Band bottom of a hexagonal array of quantum dots with space group P6₃/mmc

A particle in the infinite continuum has H = −∇²/(4π²) + V. The cell is spanned by two unit vectors 120° apart and a perpendicular one of length 1. With centres in fractional coordinates, V = −0.5 in balls of radius 0.35 centred at (1/3, 2/3, 1/4) and (2/3, 1/3, 3/4); and V = 0 elsewhere. Bound its least energy E₀.

Bounds are rounded outwards (lower ones down, upper ones up), and each term in a sum's upper bound is rounded up. Percentage widths come from the printed numbers.

The balls fill f = 2×(4π/3)×0.35³/(√3/2) ≈ 0.41476 of the cell. So ⟨V⟩ ≈ −0.20738, its variance is σ² ≈ 0.06068, and −0.5 ≤ E₀ ≤ −0.2073. Wave vectors are listed in the reciprocal basis, so exp(2πi G·r) is periodic for integers G = (h, j, l), and |G|² = (4/3)[h² + hj + j² + 0.75l²]. The ground state is periodic, and every wave but the constant has kinetic energy t = |G|² ≥ 1. Temple's bound is ⟨V⟩ − σ²/(1 − 0.5 − ⟨V⟩) ≥ −0.2932. Capping all those t at 1 lowers H to 1 + V minus the projector on the constant. So E is a lower bound if 1 + V − E is positive, with harmonic mean at least 1. At E = −0.2695 that mean is 1/(0.41476/0.7695 + 0.58524/1.2695) ≈ 1.0000003.

The Fourier coefficients are V(G) = V f F S, where F = 3(sin x − x cos x)/x³ at x = 2π|G| × radius, and S is the mean of exp(−2πi G·r) over the centres. Let w sum |V(G)|² over a set of equivalent G, so that by Parseval the w total σ². Among the first shells, it vanishes for (0, 0, 1) and (1, 1, 1). Off the constant, H ≥ t − 0.5, so by the Schur complement any E below 0.5 with Σ w/(t − 0.5 − E) ≤ ⟨V⟩ − E is a lower bound. Try E = −0.2365, with F and w calculated from unrounded values:

G | count | t | x | F | S | w | w/(t − 0.2635) ≤
(1, 0, 0) | 6 | 4/3 | 2.54 | 0.487 | −0.5 | 0.01531 | 0.01432
(1, 0, 1) | 12 | 7/3 | 3.36 | 0.243 | −0.866 | 0.02276 | 0.01100
(1, 1, 0) | 6 | 4 | 4.40 | 0.014 | 1 | 5.34×10⁻⁵ | 0.00002
(0, 0, 2) | 2 | 4 | 4.40 | 0.014 | −1 | 1.78×10⁻⁵ | 0.00001
(2, 0, 0) | 6 | 16/3 | 5.08 | −0.063 | −0.5 | 0.000256 | 0.00006
(1, 0, 2) | 12 | 16/3 | 5.08 | −0.063 | 0.5 | 0.000513 | 0.00011

The remaining 0.02177, or 36% of σ², has t ≥ 19/3 and adds at most 0.00359. The total, 0.02911, is under ⟨V⟩ − E ≥ 0.02912, so E₀ ≥ −0.2365, which beats −0.2695.

In real space, cut out a ball of radius 0.381 around each dot, with a free (Neumann) wall, which can only lower the energy. These don't overlap, and H ≥ 0 between them. At E = −0.3913 the radial solution sin(qr)/r has q ≈ 2.072, no node, and u′/u ≈ −0.519 at r = 0.35. The outer solution, with decay rate 3.930 and no slope at the wall, has the lower value −0.520 there. Joined, they make a positive u with Hu ≥ Eu, so E₀ ≥ −0.3913, which is no better than −0.2365.

Now keep all waves below t = Λ, and write [g] for a function's matrix in them. Schur's bound subtracts ([V²] − [V]²)/(Λ − 0.5 − E) from [V]. Capping the kinetic energy at Λ replaces [V] by [1/(Λ + V − E)]⁻¹ − Λ + E, since a positive g is at least [1/g]⁻¹. Either way, E is a lower bound if t plus that matrix has no eigenvalue below E.

waves | Λ | Ritz (upper) | Schur | capped | width/(⟨V⟩ − E₀) | time
1 | 1 | −0.207 | −0.285 | −0.270 | 271% | 4 ms
21 | 4 | −0.2290 | −0.2352 | −0.2349 | 25% | 5 ms
59 | 19/3 | −0.2292 | −0.2329 | −0.2328 | 15% | 10 ms
145 | 12 | −0.2303 | −0.2315 | −0.2315 | 5.2% | 35 ms
405 | 25 | −0.23054 | −0.23092 | −0.23092 | 1.6% | 0.3 s
1057 | 44 | −0.23061 | −0.23078 | −0.23078 | 0.73% | 3.8 s

So −0.23078 ≤ E₀ ≤ −0.23061. The table's percentages take ⟨V⟩ − E₀ as 0.02323. From 145 waves on, the width falls about as Λ^−1.5. The Ritz state has kinetic energy 0.023, and 51% of its weight in the balls, which fill 41%.

Second-order perturbation theory has Σw/t ≈ 0.01148 + 0.00975 + 0.00001 + 4×10⁻⁶ + 0.00005 + 0.00010, plus at most 0.00344. Its energy, in [−0.2323, −0.2287], isn't placed on either side of E₀ by these bounds.

At other strengths:

V scaled by | ⟨V⟩ | capped, one wave | E₀ from 405 waves
−1 | 0.2074 | 0.1540 | [0.18517, 0.18553]
0.25 | −0.0518 | −0.0558 | [−0.05330, −0.05327]
1 | −0.2074 | −0.2695 | [−0.23092, −0.23054]
4 | −0.8295 | −1.5390 | [−1.1883, −1.1833]